Ranking eight arrangements of He₃⁴⁺ beside a charge −1/2 at R = 1.25 bohr

Two electrons (three for doublets and quartets) move in the continuum around fixed charges Z = 2, 2, 2 and −1/2, with X negative. In atomic units Ĥ is the sum of h = −∇²/2 − ΣZ/r for each electron and the Coulomb energies among the electrons and among the centres. With R = 1.25, the shapes are:
(a) He(1), He(2), X and He(3) lie on a line in that order, with spacing R (C∞v)
(b) He(1), He(2), He(3) and X lie on a line in that order, with spacing R (C∞v)
(c) He(1), He(2) and He(3) form an equilateral triangle, at a distance R from X at its centre (D3h)
(d) He(2), He(3) and X form an equilateral triangle, at a distance R from He(1) at its centre (C2v, in the yz plane)
(e) He(1), He(2), He(3) and X go round a square of side R (C2v, in the yz plane)
(f) He(1), He(2), He(3) and X form a regular tetrahedron of edge R (C3v)
(g) He(1), He(2), X and He(3) go round a rhombus of side R, whose angle at He(1) is 60° (C2v, in the yz plane)
(h) He(1), He(2), He(3) and X go round a rhombus of side R, whose angle at He(1) is 60° (C2v, in the yz plane)
How are their lowest singlets, triplets, doublets and quartets ordered?

Bounds are rounded outwards (lower ones down, upper ones up). Widths come from the printed bounds.

Each shape's own Coulomb energy, and certified bounds on its lowest one-electron levels, are:

shape | centres' energy | lower bounds on the levels of h
(a) | −2·1/1.25 + 4/1.25 − 1/2.5 + 4/2.5 + 4/3.75 ≈ 3.867 | 1σ −4.374, 2σ −3.184, 3σ −2.932
(b) | −1/1.25 + 2·4/1.25 − 1/2.5 + 4/2.5 − 1/3.75 ≈ 6.533 | 1σ −5.133, 2σ −4.081, 3σ −3.192
(c) | −3·1/1.25 + 3·4/2.165 ≈ 3.143 | 1a₁′ −3.702, 1e′ −3.304, 1a₂″ −1.983
(d) | −1/1.25 + 2·4/1.25 − 2·1/2.165 + 4/2.165 ≈ 6.524 | 1a₁ −5.121, 1b₂ −4.112, 2a₁ −3.338
(e) | −2·1/1.25 + 2·4/1.25 − 1/1.768 + 4/1.768 ≈ 6.497 | 1a₁ −5.243, 1b₂ −4.005, 2a₁ −3.521
(f) | −3·1/1.25 + 3·4/1.25 = 7.2 | 1a₁ −5.535, 1e −3.914, 2a₁ −2.590
(g) | −2·1/1.25 + 3·4/1.25 − 1/2.165 ≈ 7.538 | 1a₁ −5.628, 2a₁ −3.960, 1b₂ −3.940
(h) | −3·1/1.25 + 2·4/1.25 + 4/2.165 ≈ 5.848 | 1a₁ −5.009, 1b₂ −3.967, 2a₁ −3.263

The electrons' repulsion is positive, so filling those levels gives a lower bound, called bare. Bazley's bound restores part of the repulsion, by the Cauchy–Schwarz inequality 1/r₁₂ ≥ (Q r₁₂ Q)⁻¹ on a set Q of orbital pairs. Correlated Gaussians give the upper bound. If that lies below Bazley's bound ρ on the next level of the same symmetry (or a later one, if several are treated together), their residual, weighted by the inverse kinetic energy, gives a third lower bound (Temple and Lehmann). The lowest singlet has no node and so is totally symmetric, while for other spins the lower bounds are taken over every symmetry and Gaussians are tried in the likeliest. The leading configurations' weights are uncertified. Energies below include the centres' own, unrounded. Each enclosure's width is divided by the difference between the table's highest and lowest upper bounds, and braces group overlapping enclosures.

singlet | lowest found | bare | Bazley | best enclosure | width
(a) | ¹Σ⁺ (1σ)² 96% | −4.882 | −3.862 | [−3.7582074, −3.7581292] | 0.0068%
(b) | ¹Σ⁺ (1σ)² 95% | −3.733 | −2.715 | [−2.665945, −2.665811] | 0.012%
(c) | ¹A₁′ (1a₁′)² 91% | −4.262 | −3.648 | [−3.63466291, −3.63465750] | 0.00047%
(d) | ¹A₁ (1a₁)² 95% | −3.719 | −2.734 | [−2.6824893, −2.6824645] | 0.0022%
(e) | ¹A₁ (1a₁)² 96% | −3.989 | −2.968 | [−2.9185493, −2.9185157] | 0.0029%
(f) | ¹A₁ (1a₁)² 98% | −3.870 | −2.825 | [−2.7789272, −2.7789015] | 0.0022%
(g) | ¹A₁ (1a₁)² 98% | −3.718 | −2.659 | [−2.6115212, −2.6114885] | 0.0029%
(h) | ¹A₁ (1a₁)² 95% | −4.171 | −3.169 | [−3.1115195, −3.1114806] | 0.0034%

So (a) < (c) < (h) < (e) < (f) < (d) < (b) < (g), with (a) the lowest of these by at least 0.12346629. Of 28 comparisons with the upper bounds, the bare bounds settle 3, Bazley's 27 and the best 28. Without the centres' energy the order is (g) < (f) < (e) < (d) < (b) < (h) < (a) < (c).

triplet | lowest found | bare | Bazley | best enclosure | width
(a) | ³Σ⁺ 1σ 3σ 68% | −3.692 | −3.157 | [−3.116614, −3.115784] | 0.039%
(b) | ³Σ⁺ 1σ 2σ 98% | −2.681 | −2.060 | [−2.047492, −2.047348] | 0.0068%
(c) | ³E′ 1a₁′ 1e′ over 99% | −3.864 | −3.397 | [−3.39140389, −3.39139400] | 0.00047%
(d) | ³B₂ 1a₁ 1b₂ 99% | −2.710 | −2.084 | [−2.0659530, −2.0659371] | 0.00076%
(e) | ³B₂ 1a₁ 1b₂ 99% | −2.751 | −2.083 | [−2.0621997, −2.0621684] | 0.0015%
(f) | ³E 1a₁ 1e over 99% | −2.249 | −1.516 | [−1.502931, −1.502794] | 0.0065%
(g) | ³A₁ 1a₁ 2a₁ over 99% | −2.050 | −1.304 | [−1.2883299, −1.2882521] | 0.0037%
(h) | ³B₂ 1a₁ 1b₂ 99% | −3.129 | −2.502 | [−2.4813220, −2.4812939] | 0.0013%

So (c) < (a) < (h) < (d) < (e) < (b) < (f) < (g), with (c) the lowest of these by at least 0.27478000. Of 28 comparisons with the upper bounds, the bare bounds settle 15, Bazley's 27 and the best 28. Without the centres' energy the order is (g) < (f) < (d) < (b) < (e) < (h) < (a) < (c).

doublet | lowest found | bare | Bazley | best enclosure | width
(a) | ²Σ⁺ | −8.066 | −6.163 | [−6.05350, −6.04529] | 1.1%
(b) | ²Σ⁺ | −7.814 | −5.409 | [−5.3582, −5.3288] | 4.1%
(d) | ²B₂ | −7.831 | −5.429 | [−5.3556, −5.3405] | 2.1%

No doublet was sought for (c), (e), (f), (g) or (h). For the others (a) < {(b), (d)}, with (a) the lowest of these by at least 0.68709. Of 3 comparisons with the upper bounds, the bare bounds settle 0, Bazley's 2 and the best 2. Without the centres' energy the order is {(b), (d)} < (a).

quartet | lowest found | bare | Bazley | best enclosure | width
(a) | ⁴Σ⁺ | −6.624 | −5.270 | [−5.18495, −5.18156] | 0.29%
(b) | ⁴Σ⁺ | −5.873 | −4.035 | [−4.00850, −3.99957] | 0.76%
(d) | ⁴B₂ | −6.048 | −4.154 | [−4.1247, −4.1082] | 1.4%

No quartet was sought for (c), (e), (f), (g) or (h). For the others (a) < (d) < (b), with (a) the lowest of these by at least 1.05686. Of 3 comparisons with the upper bounds, the bare bounds settle 0, Bazley's 3 and the best 3. Without the centres' energy the order is (d) < (b) < (a).